Ground state of 27 particles with the Coulomb repulsion 1/r on an open cylinder

27 identical classical particles lie on the cylinder ρ = 1, 0 ≤ z ≤ 1 (ρ is the distance from the z axis). Each of the 351 pairs adds v = 1/r, with r the straight-line distance. Enclose the lowest energy E₀ over all configurations.

Bounds are rounded outwards (lower ones down, upper ones up). Gaps come from the printed bounds.

The tangent in r² at r = 1.61 gives v ≥ 0.93167 − 0.11981r² (rounded outwards). All points lie in a ball of squared radius 1.25, so Σ_pairs r² ≤ 911.25, and E₀ ≥ 217.8. A regular 27-gon at ρ = 1 has the distances 0.232, 0.461, 0.684, 0.898, 1.099, 1.286, 1.455, 1.604, 1.732, 1.836, 1.916, 1.97, 1.997. Unrounded, they give v = 4.31, 2.17, 1.46, 1.11, 0.910, 0.778, 0.687, 0.623, 0.577, 0.545, 0.522, 0.508, 0.501, so E₀ ≤ 397.

The best of 600 numerical descents (point group C1), with its particles grouped by place on the meridian, and with distances and energies from the unrounded positions:
particles | ρ | z | azimuths φ (°) | nearest r | Σv within
13 | 1 | 0 | 19 46 74 102 129 157 185 213 240 268 296 323 351 | 0.479 | 72.3473
14 | 1 | 1 | 0 26 51 77 103 129 154 180 206 231 257 283 309 334 | 0.445 | 86.2210
Pairs between rows add 116.9601. The total, verified and rounded up, gives E₀ ≤ 275.529.

Let K(x, x′) = Σ_m K_m(s, s′) cos m(φ − φ′), s being the place on the meridian. If each K_m is a positive semidefinite form in a few functions of s, then Σ_ij K, with i = j included, is a sum of squares. Subtracting it and sharing the one-body terms among the pairs gives E₀ ≥ 351 min [v − 2K(x, x′) + W(x) + W(x′)] with W = −K(x, x)/26. With functions adapted to the trial configuration above, a semidefinite program picks K at sampled positions, and the minimum is then bounded rigorously on small cells that cover all positions. Its dual, the relaxed optimum, is a pair distribution that no configuration need have. The table gives its (uncertified) particle count and mean z in zones cut midway between the rows above. Gaps are relative to 27a|v′(a)| = 60.7, with a = 0.445 the median nearest distance.
functions for m = 0, 1, … | relaxed optimum | lower bound | gap | seconds
3 2 2 2 | 13.49 at ≈0, 13.51 at 1 | 256.2 | 32% | 4.4
4 3 3 2 2 2 1 | 13.5 at ≈0, 13.5 at 1 | 268.26 | 12% | 6.3
5 4 4 4 4 3 3 2 2 2 | 13.66 at 0.02, 13.34 at 0.99 | 274.723 | 1.3% | 6.9
7 6 6 6 5 5 5 5 4 4 4 3 2 2 | 13.5 at ≈0, 13.5 at 1 | 275.342 | 0.31% | 8.0
9 8 8 8 7 7 7 7 7 6 6 6 6 5 5 4 4 3 2 | 13.5 at ≈0, 13.5 at 1 | 275.348 | 0.30% | 6.7

A harmonic costs nothing on a thin ring where its own sum vanishes. On the trial's largest row, the unrounded angles give Σ_ij cos m(φ − φ′) = 1×10⁻⁸, 0, 0, 0, 0, 0, 0, 0, 0, 0, 0, 0, 2×10⁻⁶, 196 for m = 1 to 14. Of the best kernel's gap of 0.181 (with shares from unrounded values), 76% is the trial's Σ_ij K, led by m = 0 (76%). Passing from sampled positions to whole cells loses 8%, and the rest is pairs above the minimum.

The number n of particles with z < 0.5 is 13 in the trial and 13.5 in the best kernel's relaxed optimum. Once n is fixed, pairs with two, one or no particles there can have separate minima. For n = 13 a new kernel gives 78 × 0.754435 + 182 × 0.793596 + 91 × 0.793595 ≥ 275.497. One more kernel is made for n = 0 to 12 together and one for n = 14 to 27 together (21 s in all), and each n takes the best bound from any kernel, the earlier ones included:
n | E, at least
0 to 10 | 277.433
11 | 276.758
12 | 276.078
13 | 275.497
14 | 275.459
15 | 275.931
16 to 27 | 276.364
Bounds above 275.529 rule out all but n = 13 and 14 for a ground state. In all, 275.459 ≤ E₀ ≤ 275.529, a gap of 0.12% against the tangent's 95%.